13 repelling beads joined by 21 springs

Classical beads a to m move in a plane. Each of the springs ab, ad, ai, bc, bf, bk, cd, ce, cl, ef, eh, el, fg, fk, gh, gi, ij, jk, jm, kl, lm has the energy r²/2, and each of the 78 pairs of beads adds −ln r, r being their distance. Springs can cross. Enclose the lowest energy E₀.

Bounds are rounded outwards (lower ones down, upper ones up), the best c down, and energies in other dimensions up. Unless stated otherwise, gaps come from the printed bounds.

For any w > 0, −ln r ≥ m(w) − wr²/2 with m = (1 + ln w)/2, and equality at w = 1/r². Giving each pair a weight w leaves Σ m(w) plus a quadratic form in the positions, with the matrix Ω = L − L(w), where L is the springs' graph Laplacian and L(w) that of the weights. So Ω ⪰ 0 proves E₀ ≥ Σ m(w).

Equal weights. The degrees are 3, 4, 4, 2, 4, 4, 3, 2, 3, 3, 4, 4, 2, and det(λ − L) = λ(λ − 2)(λ³ − 10λ² + 30λ − 26)(λ⁴ − 15λ³ + 77λ² − 155λ + 94)². Its lowest nonzero root, 1.0498, must cover the eigenvalue 13w of L(w), so w = 0.08075 (rounded down) and E₀ ≥ −59.14.

Paths. There are 21, 33, 24 pairs at graph distances D = 1, 2, 3. Try w = c/D². By Cauchy–Schwarz a pair's r² is at most D times the sum of r² along a shortest path, so it loads each spring there by c/D, shared equally among such paths. The loads, divided by c, are
ai gi ij: 1 + 4/2 + 5/3 = 4.6667
cd eh lm: 1 + 3/2 + (9/2)/3 = 4
ab fg jk: 1 + 4/2 + (5/2)/3 = 3.8333
bc ef kl: 1 + 3/2 + (19/6)/3 = 3.5556
ce cl el: 1 + 3/2 + 3/3 = 3.5
ad gh jm: 1 + 2/2 + (23/6)/3 = 3.2778
bf bk fk: 1 + 3/2 + 2/3 = 3.1667
Loads up to 1 keep Ω ⪰ 0, so c ≈ 0.2143. The unrounded c gives m ≈ −0.2702, −0.9634, −1.3688 and E₀ ≥ −70.32. Testing Ω directly allows c = 0.3446, for −51.80.

Free weights. E is convex in the Gram matrix of the beads, so its minimum in 12 dimensions is easy to find, and its unrounded distances give the best w, here rounded down.
pairs | D | r | w | m | r in 2D
ab fg jk | 1 | 1.723 | 0.336 | −0.04532 | 1.39–1.91
ad gh jm | 1 | 1.825 | 0.3 | −0.10199 | 1.37–1.84
ai gi ij | 1 | 2.354 | 0.18 | −0.35740 | 1.58–3.42
bc ef kl | 1 | 1.501 | 0.443 | 0.09291 | 1.02–1.18
bf bk fk | 1 | 1.721 | 0.337 | −0.04384 | 1.68–1.77
cd eh lm | 1 | 2.204 | 0.205 | −0.29237 | 1.71–2.49
ce cl el | 1 | 2.021 | 0.244 | −0.20529 | 2.01–2.60
ac eg jl | 2 | 2.701 | 0.137 | −0.49389 | 1.46–2.52
af ak bg bj fj gk | 2 | 3.063 | 0.106 | −0.62216 | 2.26–3.53
ag aj gj | 2 | 3.728 | 0.0719 | −0.81624 | 3.66–4.62
bd fh km | 2 | 2.303 | 0.188 | −0.33566 | 2.19–2.65
be bl cf ck ek fl | 2 | 2.394 | 0.174 | −0.37435 | 1.20–2.82
bi fi ik | 2 | 2.420 | 0.17 | −0.38598 | 1.16–2.70
ch cm de dl em hl | 2 | 3.976 | 0.0632 | −0.88073 | 3.07–4.91
di hi im | 2 | 3.985 | 0.0629 | −0.88310 | 2.69–5.17
ae al cg cj ej gl | 3 | 3.851 | 0.0674 | −0.84856 | 1.26–4.61
ah am dg dj gm hj | 3 | 4.851 | 0.0424 | −1.08030 | 3.28–5.94
bh bm df dk fm hk | 3 | 3.825 | 0.0683 | −0.84192 | 3.69–4.37
ci ei il | 3 | 3.650 | 0.075 | −0.79513 | 2.17–3.87
dh dm hm | 3 | 5.419 | 0.034 | −1.19070 | 5.01–6.30
Ω has the diagonal 1.472, 1.492, 2.043, 0.828, 2.043, 1.492, 1.472, 0.828, 1.536, 1.472, 1.492, 2.043, 0.828, and exact elimination finds only the positive pivots 1.47, 1.19, 1.82, 0.146, 1.55, 1.02, 0.986, 0.008, 0.169, 0.04, 0.008, 0.01. So E₀ ≥ −45.46. Weights of 14 digits (<0.01 s) give −45.37, and with the best of 150 descents in 2D,
−45.37 ≤ E₀ ≤ −40.87.

Relative to the spring energy, which the virial theorem fixes at 39, the gap is 47% with equal weights, 76% with paths, 28% with the best c and 12% with free weights. The relaxed optimum spans 4 dimensions (numerically), with Σx² = 25.2, 25.2, 14.3, 1.06 along its principal axes. The trial has Σx² = 36.3, 31.3. Of the gap, from unrounded values, 14.1% is the quadratic form Ω, and the tangents lose 85.9%, led by the rows of ae (17.9%), be (11.3%) and bi (8.9%). The best energies found in 1D (−22.10) and in 3D (−45.33) obey the same bound.